Torsional levels of cyclopropanecarboxylic acid

Let φ be the O(terminal)–C–C–H dihedral angle of cyclopropanecarboxylic acid (SMILES O=C(O)C1CC1), with the dihedral O–C–O–H near 0°. In cm⁻¹, on 2π-periodic functions,

H = −F d²/dφ² + V, F = 0.889, V = 1199 + 248 cos φ − 1001 cos 2φ − 61 cos 3φ + 11 cos 5φ.

V was fitted to MP2/def2-TZVP energies along a relaxed scan (rms error 6 cm⁻¹), and F to the inverse reduced moment of inertia; the rounded numbers define H. Let E₀ < E₁ < … be the levels whose states are even in φ. Bound the ground level E₀ and the spacings above it, and find what they prove about the shape of cyclopropanecarboxylic acid. All claims are about this model, not about experiment.

Bounds, including derived ones, the tabulated min U and any figure marked "at least", are rounded outwards (lower ones down, upper ones up). Percentages come from the printed numbers.

Between 0° and 180°, V peaks at 83° (2228.7). The well at 0° has V = 396.000 and V″ = 4030.00, so its harmonic quantum is √(2·0.889·4030.00) = 84.648 and its harmonic ground level 438.324. The well at 180° has V = 0.000 and V″ = 3978.00, so its harmonic quantum is √(2·0.889·3978.00) = 84.100 and its harmonic ground level 42.050.

For any S(φ), Barta's inequality with exp S gives E₀ ≥ min U, where U = V − 0.889(S″ + S′²). A cosine series S makes U a polynomial in cos φ, whose minimum is checked by Sturm's theorem.

S = −46.817 cos φ gives U ≈ 224.731 + 206.380 cos φ − 26.731 cos 2φ − 61.000 cos 3φ + 11.000 cos 5φ, with the minima 354 at 0°, 41.638 at 143° and 41.620 at 180°.

S = −44.82136 cos φ + 0.54837 cos 2φ gives a U with the minima 358 at 0°, 41.796204 at 170° and 41.796193 at 180°.

cosines in S | best min U found | distance to the upper bound 41.797151, relative to the zero-point energy 41.8 | time
1 | 41.62 | 0.42% | 90 ms
2 | 41.79619 | 0.0023% | 100 ms

Excited levels need another argument. Keep cos mφ for m ≤ M. Within the omitted waves H ≥ 0.889m², and only the first 5 of them couple back, so a finite matrix bounds every level from below. That floor passes E₃ only from m ≈ √(438.1/0.889) = 22.2. The upper ends are Ritz values, and the results after this table use M = 48. Rows that would repeat the one above are left out.

M | E₀ | E₃ | time
8 | [−209, 65] | [107, 872] | 9 ms
16 | [−31, 43] | [244, 465] | 20 ms
24 | [41.7954, 41.7977] | [382, 439] | 20 ms
32 | [41.797150, 41.797151] | [438.129903, 438.129904] | 30 ms

In this table Barta's bound with 2 cosines is passed at M = 32. The lowest harmonic level, 42.050, is too high by at least 0.25.

With E₁ in [206.9589, 206.9590], the spacing E₁ − E₀ is 165.16 to 165.17. The same truncation works in the other sector, where the bounds are subtracted before rounding. Among sin mφ, the lowest level is 83.087 to 83.088 above E₀. E₀ is about 2186.9 below the lowest peak, at 83°.

Which levels belong to the well at 0°? A Ritz vector's residual, over the certified distance to the neighbouring levels, bounds the error in any probability (Davis–Kahan), here by 8×10⁻⁷. The weights from 0° to 83°, with its symmetric images, are:

level | energy | weight
E₀ | [41.797150, 41.797151] | ≤ 0.001
E₁ | [206.9589, 206.9590] | ≤ 0.001
E₂ | [368.0781, 368.0782] | ≤ 0.001
E₃ | [438.129903, 438.129904] | ≥ 0.999

So E₃ is the first of these levels to lie mostly in that range, and it is below the well's rim, 2228.7. That conformer of cyclopropanecarboxylic acid is 396.33 to 396.34 cm⁻¹ above the ground level. Against the well at 180°, the minima alone would say 396.00, and the harmonic levels 396.27.

Gaps and ratios use the printed bounds unless stated. Intermediate decimals and uncertified values are each rounded from full precision.